Young-diagram inequalities for the SU(4) two-leg ladder

For each n ∈ ℤ, the sites aₙ and bₙ have four states (colours), P swaps two sites, and

H = Σₙ [P(aₙ, aₙ₊₁) + P(bₙ, bₙ₊₁) + P(aₙ, bₙ)].

Bound the ground-state energy per cell, e, in exact rationals.

Bounds and percentage ranges are rounded outwards (lower ends down, upper ends up). The gap and percentages come from the printed bounds.

Averaged over n, let x = ⟨P(aₙ, aₙ₊₁) + P(bₙ, bₙ₊₁)⟩/2 and y = ⟨P(aₙ, bₙ)⟩, so that e = 2x + y. A block here is two groups of sites, with one coupling inside each and one between them. The sum P(A) of all swaps in a group equals Σ(column − row) over the boxes of its Young diagram, which has at most four rows and is written by row lengths. The swaps across are P(A; B) = P(A ∪ B) − P(A) − P(B), and α⊗β → γ gives the diagrams of A, B and A ∪ B. A block's lowest level, averaged over its images under the lattice's symmetries, is a linear inequality on the means, and a linear program combines these.

Single bonds give x ≥ −1 and y ≥ −1, so e ≥ −2 − 1 = −3. Such blocks of three, four, five or six gain nothing in x and y alone.

Bring in the uncoupled p = ⟨P(aₙ, bₙ₊₁) + P(bₙ, aₙ₊₁)⟩/2, which must cancel in the end:
- 2P(b₁, a₂; a₁) − P(b₁, a₂) is least for [11]⊗[1] → [111], at 2(−3 + 1) − (−1) = −3, tied with [2]⊗[1] → [21], so 2x + 2y − p ≥ −3.
- P(a₁, b₁, a₃, b₃; a₂, b₂) is least for [211]⊗[2] → [2211], at −5 + 2 − 1 = −4, tied with [22]⊗[11] → [2211], [22]⊗[2] → [222] and [31]⊗[11] → [3111], so x + p ≥ −1.
Then e = (1/2)x + (1/2)(2x + 2y − p) + (1/2)(x + p) ≥ −1/2 − 3/2 − 1/2 = −5/2 = −2.5. An optimal point is x = −1, y = −1/2, p = 0.

Bring in the uncoupled q = ⟨P(aₙ, aₙ₊₂) + P(bₙ, bₙ₊₂)⟩/2, which must cancel in the end:
- P(b₁, a₂, b₂, a₃; a₁, b₃) is least for [211]⊗[2] → [2211], at −5 + 2 − 1 = −4, tied with [22]⊗[11] → [2211], [22]⊗[2] → [222] and [31]⊗[11] → [3111], so x + y + p + q ≥ −2.
- 3P(a₁, b₂, a₃; a₂) − P(a₁, b₂, a₃) is least for [111]⊗[1] → [1111], at 3(−6 + 3) − (−3) = −6, tied with [21]⊗[1] → [211] and [3]⊗[1] → [31], so 6x + 3y − 2p − q ≥ −6.
Then e = (1/4)(x + y + p + q) + (1/4)(6x + 3y − 2p − q) + (1/4)(x + p) ≥ −1/2 − 3/2 − 1/4 = −9/4 = −2.25. An optimal point is x = −7/8, y = −1/2, p = −1/8, q = −1/2.

All two-group blocks of up to six among seven consecutive sites (ordered a₁, b₁, a₂, …), with 7 unknowns, stay at −9/4. The uncoupled p and q were picked with hindsight, by trying subsets of the means in this program's certificate.

From above, take products of antisymmetrized blocks. A swap is −1 inside one, and between blocks its mean is the chance of equal colours. Periods of 1, 2, 3 and 4 cells were searched.
- Single sites, repeated every two cells: give colour 1 to a₁, b₂ and colour 2 to b₁, a₂. Then x = 0 and y = 0, so e ≤ 0.
- Pairs, repeated every two cells: antisymmetrize a₁b₁ in colours {1, 2} and a₂b₂ in colours {3, 4}. Then x = 0 and y = −1, so e ≤ −1.
- Up to four sites, repeated every two cells: antisymmetrize a₁b₁a₂b₂ in a singlet. Then x = (−2×1 + 2×1/4)/4 = −3/8 and y = −1, so e ≤ −7/4 = −1.75.

Numerically, weighted clusters of 8 sites certify e ≥ −2.140 (2 s), and a matrix-product state of bond dimension 32 certifies e ≤ −1.954 (4 s). The gap between the rational bounds −9/4 and −7/4 is 0.500, about 18% of the best upper bound's depth below the infinite-temperature energy of 0.75. By the numerical bounds, the rational lower bound's own error is 22 to 60% of that gap.

The matrix-product state has x = −0.545, y = −0.863, p = −0.235 and q = 0.204 (uncertified).